Boundary terms in a cluster bound for the t–J model on the two-leg ladder with flux π at n = 2/3

Spin-½ electrons move on an infinite one-dimensional lattice with sites A and B in each cell, and the operators c are projected so that no site is doubly occupied. Each cell's bonds, with the far end's cell offset in brackets, are of two types:
  α: A–A(1), with t = 1, J = 1; B–B(1), with t = −1, J = 1
  β (rungs): A–B, with t = 2, J = 4
Each site has three bonds.

  H = Σ_bonds [−t T_ij + J(S_i·S_j − (1/4) n_i n_j)],

with T_ij = Σ_σ (c†_iσ c_jσ + h.c.), n_i = n_i↑ + n_i↓ and S_i the spin at i. There are n = 2/3 electrons per site, or 4/3 per cell, and e is the ground-state energy per site.

Take the cluster A0 B0 A1 B1 A2 B2 A3 B3, with sites numbered 1 to 8 in that order. Sites are named by position, so B1 is site B of cell 1. Which equalities between the means of equivalent operators raise its lower bound on e most, starting from equal weights?

Bounds are rounded outwards (lower ones down, upper ones up). Gaps and percentages come from the printed numbers.

Averaging a ground state over the lattice's symmetries keeps its energy and gives equivalent terms equal means. All sites are equivalent. Symmetries may change signs of c, so within a type a hopping on a bond of opposite t counts with a minus sign. So if a cluster operator h has the same total coefficient, for each type of term, as one cell of H − μ Σ n_i, then 2e − (4/3)μ = ⟨h⟩, which is at least the lowest level λ of h over all sectors of particle number and Sᶻ. Each bound has its own best μ, and a cluster's means refer to a mixture of the lowest states of h with the right density. The cluster has the bonds α 13 24 35 46 57 68, β 12 34 56 78. Equal weights give
  h = −(1/3)(T_13 + T_35 + T_57) + (1/3)(T_24 + T_46 + T_68) − 0.5(T_12 + T_34 + T_56 + T_78) + (1/3)(S_1·S_3 + S_2·S_4 + S_3·S_5 + S_4·S_6 + S_5·S_7 + S_6·S_8) − (1/12)(n_1 n_3 + n_2 n_4 + n_3 n_5 + n_4 n_6 + n_5 n_7 + n_6 n_8) + (S_1·S_2 + S_3·S_4 + S_5·S_6 + S_7·S_8) − 0.25(n_1 n_2 + n_3 n_4 + n_5 n_6 + n_7 n_8) − μ[0.25(n_1 + n_2 + n_3 + n_4 + n_5 + n_6 + n_7 + n_8)],
and e ≥ −1.7474 at μ ≈ −1.90. The largest sector has 560 states. Some of the means that should agree are (uncertified)
  n_1 n_3 0.355, n_2 n_4 0.355, n_3 n_5 0.312, n_4 n_6 0.312;
  T_12 0.047, T_34 0.015;
  S_1·S_2 −0.463, S_3·S_4 −0.360;
  n_1 n_2 0.630, n_3 n_4 0.514;
  n_1 0.704, n_2 0.704, n_3 0.629, n_4 0.629.

Upper bounds come from trial states. Uncorrelated sites, filled at random, have energy −1/3. A Fermi sea with one fixed spin direction on each site in a tripled cell (a net spin of 0.17 per site, densities that differ by up to 0.55 on equivalent sites) gives e ≤ −1.2096. Matrix-product states of bond dimension 16, 40 and 100 give e ≤ −1.6755, −1.6808 and −1.6817. A gap is the distance from a lower bound to −1.6817, relative to the energy −1/3 + 1.6817 ≈ 1.3484 gained over the uncorrelated sites.

If operators F and G are equivalent in the lattice, a multiple of F − G may be added to h, and the best one forces ⟨F⟩ = ⟨G⟩. The sign changes can also make a mean vanish. Such operators are left out here, although forcing them to zero may gain more than any of these relations. Below, operators are averaged over the permutations generated by (1 7)(2 8)(3 5)(4 6). We write S_ij = ½ c†_i σ c_j + h.c. (σ being the Pauli matrices). For the five types of operator whose means disagree most, among simple ones on up to three orbitals, imposing just the most violated relation gives
  n_1 n_2 − n_3 n_4, with mean 0.116: e ≥ −1.7452;
  S_3·S_4 − S_1·S_2, with mean 0.103: e ≥ −1.7443;
  n_1 n_2 n_4 − n_3 n_4 n_5, with mean 0.082: e ≥ −1.7459;
  n_1 − n_3, with mean 0.075: e ≥ −1.7465;
  n_3 S_5·S_6 − n_4 S_1·S_2, with mean 0.066: e ≥ −1.7455.
Each step below makes such trials and keeps the best, reoptimizing all coefficients. An arrow is a translation, and ~ another symmetry.
step | F | G | their sites | ⟨F⟩, ⟨G⟩ before | both after | lower bound | its rise as a share of the starting gap
1 | S_3·S_4 | S_1·S_2 | A1 B1 → A0 B0 | −0.360, −0.463 | −0.416 | −1.7443 | 4.7%
2 | −n_2 T_35 | n_3 T_68 | B0 A1 A2 ~ A1 B2 B3 | −0.300, −0.387 | −0.348 | −1.7405 | 5.8%
3 | n_3 n_4 n_6 | n_2 n_3 n_4 | A1 B1 B2 ~ B0 A1 B1 | 0.387, 0.301 | 0.312 | −1.7375 | 4.6%
4 | T_12 | T_34 | A0 B0 → A1 B1 | 0.132, 0.017 | 0.047 | −1.7327 | 7.3%
5 | −n_4 T_23 | −n_2 T_14 | B1 B0 A1 ~ B0 A0 B1 | 0.035, −0.062 | −0.009 | −1.7314 | 2.0%
6 | n_3 T_14 | n_1 T_23 | A1 A0 B1 ~ A0 B0 A1 | 0.031, −0.017 | 0.007 | −1.7311 | 0.5%
7 | n_3 | n_1 | A1 → A0 | 0.691, 0.639 | 0.670 | −1.7258 | 8.1%
8 | n_4 | n_2 | B1 → B0 | 0.689, 0.638 | 0.669 | −1.7193 | 10%
9 | −T_28 | T_17 | B0 B3 ~ A0 A3 | −0.005, −0.083 | −0.052 | −1.7192 | 0.2%
10 | n_4 S_3·S_5 | n_1 S_2·S_4 | B1 A1 A2 ~ A0 B0 B1 | −0.018, −0.059 | −0.034 | −1.7142 | 7.6%
11 | T_13 | −T_46 | A0 A1 ~ B1 B2 | 0.450, 0.396 | 0.428 | −1.7125 | 2.6%
12 | S_4·S_12 | S_1·S_34 | B1 A0 B0 ~ A0 A1 B1 | 0.005, −0.020 | −0.004 | −1.7102 | 3.5%
13 | S_3·S_12 | S_2·S_34 | A1 A0 B0 ~ B0 A1 B1 | 0.008, −0.018 | 0.0003 | −1.7048 | 8.2%
14 | n_1 n_2 | n_3 n_4 | A0 B0 → A1 B1 | 0.598, 0.564 | 0.553 | −1.6988 | 9.1%
15 | n_1 T_56 | n_3 T_78 | A0 A2 B2 → A1 A3 B3 | 0.054, 0.036 | 0.041 | −1.6982 | 0.9%

At step 4 the largest mismatch, 0.123 between −T_28 and T_17, would have gained 0.0002, against 0.0048 for the one kept. Steps 2, 3, 5, 6, 9, 10, 12, 13 and 15 bring in operators that h did not contain. Rounded to three decimals, the final certificate, at μ = −1.91, adds to h
  1.733(S_3·S_4 − S_1·S_2) + 0.116(−n_2 T_35 − n_3 T_68) − 0.039(n_3 n_4 n_6 − n_2 n_3 n_4) + 1.012(T_12 − T_34) + 0.028(−n_4 T_23 + n_2 T_14) + 0.04(n_3 T_14 − n_1 T_23) + 0.949(n_3 − n_1) + 0.913(n_4 − n_2) − 0.009(−T_28 − T_17) + 0.364(n_4 S_3·S_5 − n_1 S_2·S_4) + 0.172(T_13 + T_46) + 0.999(S_4·S_12 − S_1·S_34) + 0.951(S_3·S_12 − S_2·S_34) + 0.665(n_1 n_2 − n_3 n_4) + 0.113(n_1 T_56 − n_3 T_78).
With 0, 1, 2, … electrons the lowest levels are about 0.00, −0.45, −0.73, −0.821, −0.850, −0.846, −0.850, −0.819, −0.79. The proved minimum gives e ≥ [−0.8498 − 1.91 × 4/3]/2 ≥ −1.6983. A separate certificate, not shown, has less rounded coefficients, and its own minimum over all particle numbers gives −1.6982.

Optimizing the weights of H's terms imposes 15 relations and gives −1.7271. Whole families add to that:
family | more relations | lower bound | share of that gap closed
+ S_k·S_ij | 56 | −1.6957 | 69%
+ n_k T_ij | 56 | −1.7010 | 57%
+ n_k S_i·S_j | 56 | −1.7224 | 10%
+ n_k n_i n_j | 18 | −1.7259 | 2.6%
+ n_i n_j | 5 | −1.7266 | 1.1%
+ S_i·S_j | 5 | −1.7267 | 0.9%
+ the families on up to two orbitals together | 13 | −1.7264 | 1.5%
The single families' largest mismatches at the optimized weights are S_1·S_23 0.025 against S_3·S_14 −0.046; n_3 T_14 0.058 against n_1 T_23 −0.063; n_3 S_2·S_4 −0.035 against n_1 S_2·S_4 −0.040; n_3 n_4 n_5 0.311 against n_1 n_3 n_4 0.306; n_3 n_6 0.405 against n_1 n_4 0.401; S_3·S_6 0.001 against S_1·S_4 −0.004.
The family T_ij, with three relations, gains next to nothing alone and has no row.

Result: −1.6957 ≤ e ≤ −1.6817, a gap of 1.0%. The lower bound comes from adding the family S_k·S_ij, by a separate certificate that is not shown. The best mean-field energy found, −1.2096, is too high by 0.4721 to 0.4861.